Exactly solvable pieces for the spin-3/2 Heisenberg model on a partly bond-decorated triakis triangular lattice, J = (1, 1)

Spins 3/2 sit on the infinite triakis triangular lattice with an extra site on each bond of one kind. Its 2D cell has six sites (A, B1, B2, C1 to C3), and C1(0,1) is C1 shifted by (0,1) cells. Each cell's twelve bonds form two symmetry classes:
class 1, J₁ = 1: A–C1, A–C1(0,1), A–C2, A–C2(−1,1), A–C3, A–C3(−1,0) (making a connected net)
class 2, J₂ = 1: A–B1, A–B1(−1,0), A–B1(0,−1), A–B2, A–B2(1,0), A–B2(0,1) (original bonds, making a connected net)
H = Σ J Sᵢ·Sⱼ counts each bond once, with ħ = 1. Bound the ground-state energy per site, e.

Decimal bounds are rounded outwards (lower ones down, upper ones up). Gaps and percentages come from the printed numbers.

Let cₖ be the mean of ⟨S·S⟩ over class k. The classes have 1 and 1 bonds per site, so e = c₁ + c₂. An operator inequality on a small piece, averaged over its symmetry copies, constrains c₁ and c₂ in any state. Minimizing e under such constraints gives a lower bound. A piece's sites are numbered as listed, and a sum of spins shares its letter with its quantum number.

Single bonds allow −15/4 ≤ c₁, c₂ ≤ 9/4, so e ≥ −15/2, with the optimum c = (−15/4, −15/4).

Stars.
(a) On the twelve-arm star {A, B1, B2, C1, C2, C3, B1(−1,0), B1(0,−1), B2(1,0), B2(0,1), C1(0,1), C3(−1,0), C2(−1,1)}, K = S₂+…+S₁₃ and T = S₁+K give S₁·K = (1/2)T(T+1) − (1/2)K(K+1) − 15/8, with minimum −57/2 at (K, T) = (18, 33/2) (next −27 at (17, 31/2), then −51/2 at (16, 29/2)). Its six class-1 and six class-2 bonds give 6c₁ + 6c₂ ≥ −57/2, which the last optimum's −45 violates.
By (a), e = (1/6)(6c₁ + 6c₂) ≥ −19/4, now at c = (−5/2, −9/4).

Complete multipartite pieces.
(b) On the square {A, A(1,0), B1, C3} (opposite corners first), K = S₁+S₂, L = S₃+S₄ and T = K+L give K·L = (1/2)T(T+1) − (1/2)L(L+1) − (1/2)K(K+1), with minimum −12 at (K, L, T) = (3, 3, 0) (next −11 at (3, 3, 1)). Its bonds 1–4, 2–4 (class 1) and 1–3, 2–3 (class 2) give 2c₁ + 2c₂ ≥ −12, which the last optimum's −19/2 satisfies.
They gain nothing, as c = (−5/2, −9/4) still satisfies all 3 inequalities kept for these pieces. The others are 4c₂ ≥ −12, from equal weights on the square {A, A(1,0), B1, B2(1,0)} (opposite corners first); and 2c₁ + 4c₂ ≥ −33/2, from equal weights on the complete bipartite graph of 2 + 3 sites {A, A(1,0), B1, C3, B2(1,0)}.

Trial states give upper bounds.
Put B1, B2, C1, C2 and C3 down and A up in every cell. Then 6 of 6 and 6 of 6 bonds are antiparallel, so c = (−9/4, −9/4) and e ≤ −9/2 = −4.5.
On each antiparallel bond, with i up and j down, now apply exp(−2iθ SˣᵢSʸⱼ), and write s = sin θ, u = cos θ. These gates commute, and a partner of spin S shortens a site's mean spin by u^(2S). Summing 2S over a site's partners gives m = 36 (A), 9 (B1, B2) and 6 (C1, C2, C3). With g = uᵐ⁻¹, a gated bond's ⟨S·S⟩ is multiplied by gᵢgⱼ + s(gᵢ + gⱼ):
  c₁ = −(9/4)u⁴⁰ − (9/4)su⁵ − (9/4)su³⁵
  c₂ = −(9/4)u⁴³ − (9/4)su⁸ − (9/4)su³⁵
At s = 0.05, c ≈ (−2.35961, −2.35117) and e ≤ −4.7107.

Each row keeps the pieces above it, except in the last column. Gaps run from the exact fractions above to the −4.7107 of the gated state, relative to its magnitude.
pieces added | inequalities kept for these pieces (the strongest for each left side) | e ≥ | gap | e ≥ from these and single bonds
single bonds | 4 | −7.5000 | 59% | −7.5000
stars | 7 | −4.7500 | 0.83% | −4.7500
complete multipartite pieces | 3 | −4.7500 | 0.83% | −6.0000
The last column also rests on:
  for complete multipartite pieces, e = (1/2)(2c₁ + 2c₂) ≥ −6
Of the inequalities kept in all rows together, six aren't printed above, as no bound in the table needs them.

So −4.7500 ≤ e ≤ −4.7107. With e ≤ −4.7107, single bonds and the lettered inequalities force c₁ ≤ −0.960; c₂ ≤ −0.960.

Varying J₂ alone also uses:
  6c₂ ≥ −15, from equal weights on the six-arm star {A, B1, B2, B1(−1,0), B1(0,−1), B2(1,0), B2(0,1)}
  6c₁ ≥ −15, from equal weights on the six-arm star {A, C1, C2, C3, C1(0,1), C3(−1,0), C2(−1,1)}
The bound is then a broken line:
J₂ | optimal c | e ≥
0 to 1 | (−5/2, −9/4) | −5/2 − (9/4)J₂
1 to 2 | (−9/4, −5/2) | −9/4 − (5/2)J₂